Partition function of an Ising spin glass on a wheel of 10 spokes

Spins σ = ±1 on sites a to k have H = −ΣJσσ′ over 20 bonds.
J = 1: ai, bc, cd, fg, ij, jk
J = −1: ak, de, ef, gh
J = 3: ab, ac, aj
J = −3: ad, ae, af, ag, ah, bk, hi
Bound ln Z at kT = 5.

Bounds are rounded outwards (lower ones down, upper ones up), and the gaps between them come from the printed numbers.

As a trial state, keep only the tree ab, ac, ad, ae, af, ag, ah, aj, bk, hi. Correlations multiply along it, with t₁ = tanh(1/5) = 0.1974 and t₃ = tanh(3/5) = 0.5370, so the other bonds' J⟨σσ⟩ are: ai via h, t₃²; ak via b, t₃²; bc via a, t₃²; cd via a, −t₃²; de via a, −t₃²; ef via a, −t₃²; fg via a, t₃²; gh via a, −t₃²; ij via ha, t₃³; jk via ab, −t₃³. Gibbs–Bogoliubov adds (0)/T to 11 ln 2 + 10 ln cosh(3/5), so ln Z ≥ 9.325. Retuning the tree's correlations gives 9.379, with ad moving most, to −0.39.

If a random tree contains each bond with probability ρ, then H is the mean of tree models with couplings J/ρ, and convexity bounds ln Z from above. With the two trees
ac, ag, aj, ak, bk, cd, de, ef, gh, hi
ab, ad, ae, af, ah, ai, bc, fg, ij, jk
equally likely, ln Z ≤ 11 ln 2 + 5 ln cosh(6/5) + 5 ln cosh(2/5) ≤ 10.983. Weighting all spanning trees by Π|J| makes ρ = |J| times the effective resistance: it runs from about 0.29 on ai to about 0.71 on bk. The unrounded values give 10.609.

Any n sites can hold Σρ ≤ n − 1, and within that limit the best ρ evens out |J|/ρ. The densest part is the whole graph, with Σ|J| = 40 for ten tree bonds. So ln Z ≤ 11 ln 2 + 10 ln cosh(4/5) ≤ 10.533, whatever the signs.

Splitting Z by the relative signs of some spins merges them into one, which feels the sum of their fields. Each line bounds one branch's ln Z with its own best ρ, after any constant ΣJσσ′/T among the merged spins.
a = d: field 3b + 4c − 4e − 3f − 3g − 3h + i + 3j − k; −3/5 + 10 ln 2 + 9 ln cosh(37/45) ≤ 9.083
a = −d: field 3b + 2c − 2e − 3f − 3g − 3h + i + 3j − k; 3/5 + 10 ln 2 + 7 ln cosh(27/35) + 2 ln cosh(3/5) ≤ 9.776
a = d = g: field 3b + 4c − 4e − 2f − 4h + i + 3j − k; −6/5 + 9 ln 2 + 6 ln cosh(5/6) + ln cosh(4/5) + ln cosh(3/5) ≤ 7.379
a = d = −g: field 3b + 4c − 4e − 4f − 2h + i + 3j − k; 9 ln 2 + 2 ln cosh(9/10) + 4 ln cosh(4/5) + 2 ln cosh(7/10) ≤ 8.576
a = −d = g: field 3b + 2c − 2e − 2f − 4h + i + 3j − k; 9 ln 2 + 5 ln cosh(4/5) + ln cosh(3/5) + 2 ln cosh(1/2) ≤ 8.103
a = −d = −g: field 3b + 2c − 2e − 4f − 2h + i + 3j − k; 6/5 + 9 ln 2 + ln cosh(4/5) + 3 ln cosh(11/15) + 2 ln cosh(7/10) + 2 ln cosh(3/5) ≤ 9.268
The table sums Z over these branches and those of further splits, giving each its own retuned tree for the lower bound. The spins are picked greedily for the upper bound, in an untimed search. Gaps are relative to ln Z − 11 ln 2, which by enumeration is 1.864.
spins merged | ln Z ≥ | ln Z ≤ | gap | time
ad | 9.404 | 10.182 | 42% | 0.1 s
adg | 9.424 | 9.943 | 28% | 0.1 s
adgk | 9.443 | 9.715 | 15% | 0.3 s
adgke | 9.454 | 9.575 | 6.5% | 0.4 s
adgkei | 9.486 | 9.499 | 0.70% | 0.4 s
adgkeib | 9.488 | 9.489 | 0.054% | 0.1 s

Of ten rings of 3 bonds, acd, ade, aef, agh and ajk are frustrated; of ten rings of 4 bonds, abcd, abkj, aefg, afgh, aghi and aijk are frustrated. Enumeration gives the levels −30 (×2), −28 (×4), −24 (×10), −22 (×24), … and ln Z = 9.489. Bethe's choice ρ = 1 gives 9.525, which the bounds already show to be too high. At other temperatures, without branching, ln Z is bounded as follows.
T | tree ≥ | exact | reweighted ≤
20 | 7.73 | 7.75 | 7.83
10 | 8.07 | 8.12 | 8.41
5/2 | 13.80 | 13.91 | 17.10
5/4 | 25.03 | 25.08 | 32.71